Contact forces on a line: energy bounds for ABCD with masses 1 : 3 : 2 : 1

Particles on a continuous line, at zero total momentum, have H = Σpᵢ²/2mᵢ − Σgᵢⱼ δ(xᵢ − xⱼ), with ħ = 1, masses m_A = 1, m_B = 3, m_C = 2 and m_D = 1, and couplings g_AB = 2, g_AC = 3, g_AD = 3, g_BC = 2, g_BD = 3 and g_CD = −1. Bound the bottom E of the spectrum of ABCD, and test its stability.

Bounds given as decimals are rounded outwards (lower ones down, upper ones up), and decimal values of ε down. Percentages come from the printed numbers.

Pairs. If the kinetic energy is shared out as Σaᵢⱼpᵢⱼ², with pᵢⱼ conjugate to xᵢ − xⱼ, each attractive pair contributes at least −g²/4a. With μ the reduced mass, the naive a = 1/(6μ) drops the pairs' overall motion, and Hall and Post's a = (mᵢ + mⱼ)/(2μΣm) does not. Their optimized version also mixes spectators' momenta into each pᵢⱼ (particles are numbered alphabetically). Percentages are gaps to the best upper bound, relative to its size.
The attractive pairs AB, AC, AD, BC and BD get a = (2/9, 1/4, 1/3, 5/36, 2/9) and E ≥ −9/2 − 9 − 27/4 − 36/5 − 81/8 = −1503/40 (129%), or a = (8/21, 9/28, 2/7, 25/84, 8/21) and E ≥ −21/8 − 7 − 63/8 − 84/25 − 189/32 ≥ −26.77 (63%). With p₁₂ = (p₁ − p₂)/2 − (23/172)p₃ − (29/172)p₄, p₁₃ = (p₁ − p₃)/2 − (15/188)p₂ + (1/94)p₄, p₁₄ = (p₁ − p₄)/2 + (7/244)p₂ + (15/122)p₃, p₂₃ = (p₂ − p₃)/2 + (4/71)p₁ + (31/142)p₄ and p₂₄ = (p₂ − p₄)/2 + (6/31)p₁ + (53/186)p₃, the shares can be a = (0.2958, 0.4695, 0.5259, 0.2679, 0.4620), rounded down, and E ≥ −21.06 (29%).

Orderings. Cut space into the orderings of the particles, and split each contact's g into shares y and y′ for the two orderings that meet there. In one ordering, give the particles numbers u that step up by y from left to right. Completing the squares |∂ᵢΨ + 2mᵢuᵢΨ|², with Σmu shifted to 0, absorbs those shares and leaves the energy ε = −2[Σmu² − (Σmu)²/Σm], so E ≥ min ε. One choice is y = g/2. Another is Barta's, 2mᵢuᵢ = −∂ᵢ ln ψ for ψ = exp(−Σκᵢⱼ|xᵢ − xⱼ|) with κ = μg, and then ε is ψ's local energy. Mirror images are counted together.
Here κ = 3/2 (AB), 2 (AC), 3/2 (AD), 12/5 (BC), 9/4 (BD) and −2/3 (CD).
ordering | ε for y = g/2 | 2mu from ψ | its ε
ABCD | −41/7 | −5, −63/20, 76/15, 37/12 | −1013/40
ABDC | −61/7 | −5, −63/20, 53/12, 56/15 | −27.40
ACBD | −129/7 | −5, 4/15, 33/20, 37/12 | −709/40
ACDB | −75/7 | −5, 4/15, −17/12, 123/20 | −793/40
ADBC | −173/7 | −5, −1/12, 27/20, 56/15 | −391/24
ADCB | −47/7 | −5, −1/12, −16/15, 123/20 | −19.10
BACD | −117/7 | −123/20, −2, 76/15, 37/12 | −779/40
BADC | −101/7 | −123/20, −2, 53/12, 56/15 | −517/24
BCAD | −195/7 | −123/20, 16/15, 2, 37/12 | −13.35
BDAC | −360/7 | −123/20, 17/12, 1, 56/15 | −271/24
CABD | −180/7 | −56/15, −1, 33/20, 37/12 | −9.20
CBAD | −125/7 | −56/15, −27/20, 2, 37/12 | −253/24
Halving is limited by BDAC, where u = (0, 3/2, 3, 9/2) and E ≥ −2[207/4 − (27/2)²/7] = −360/7 (214%). Barta's choice is limited by ABDC, and gives E ≥ −27.40 (67%).

Best shares. Maximizing min ε, with y + y′ ≥ g at each contact, is a convex problem, whose solution is rounded here. The last column compares its multipliers with the orderings' probabilities in the best one-term trial state, each rounded so that they add up to 1.
ordering | y | ε | probability
ABCD | 1.62, 1.48, 0.12 | −16.67 | 0.098 / 0.081
ABDC | 1.55, 2.18, −1.12 | −16.65 | 0.086 / 0.066
ACBD | 2.08, 0.52, 1.34 | −16.69 | 0.122 / 0.118
ACDB | 2.3, −0.76, 1.66 | −16.56 | 0.071 / 0.067
ADBC | 1.85, 0.82, 0.74 | −16.64 | 0.093 / 0.092
ADCB | 2.26, −0.24, 1.26 | −16.66 | 0.065 / 0.064
BACD | 0.38, 1.84, 0.17 | −16.58 | 0.065 / 0.060
BADC | 0.45, 2.5, −1.17 | −16.65 | 0.056 / 0.049
BCAD | 1.07, 1.16, 0.74 | −16.78 | 0.078 / 0.084
BDAC | 1.34, 0.5, 0.7 | −16.68 | 0.059 / 0.071
CABD | 0.92, 0.8, 1.66 | −16.73 | 0.103 / 0.126
CBAD | 0.93, 1.2, 1.15 | −16.57 | 0.104 / 0.122
So E ≥ −16.78, and with six decimals in y, E ≥ −16.66 (1.7%, 0.09 s).

Upper bounds. The state exp(−Σ c × gap between neighbours) is continuous if each rate c depends only on the two groups that the gap separates, and an ordering then has weight Π1/c, as does its mirror image.
Barta's ψ has c = 5 (A|BCD), 123/20 (B|ACD), 56/15 (C|ABD), 37/12 (D|ABC), 163/20 (AB|CD), 71/15 (AC|BD) and 61/12 (AD|BC), and the weighted mean of its unrounded ε gives E ≤ −15.87. Rates (4.6, 6.2, 4.3, 3.5, 7.7, 5.3, 5.5) give −16.23, and a sum of six such terms gives −16.38 (4.8 s).

Result. The same method bounds the fragments, whose energies are the break-up thresholds. For the whole cluster, −16.66 ≤ E ≤ −16.38. The thresholds obey E(ABD) ≥ −9.49, E(ABC) ≥ −9.21, E(BD) + E(AC) ≥ −6.38 and E(ACD) ≥ −5.09, and the rest are no lower than the last, so ABCD is stable by at least 6.8.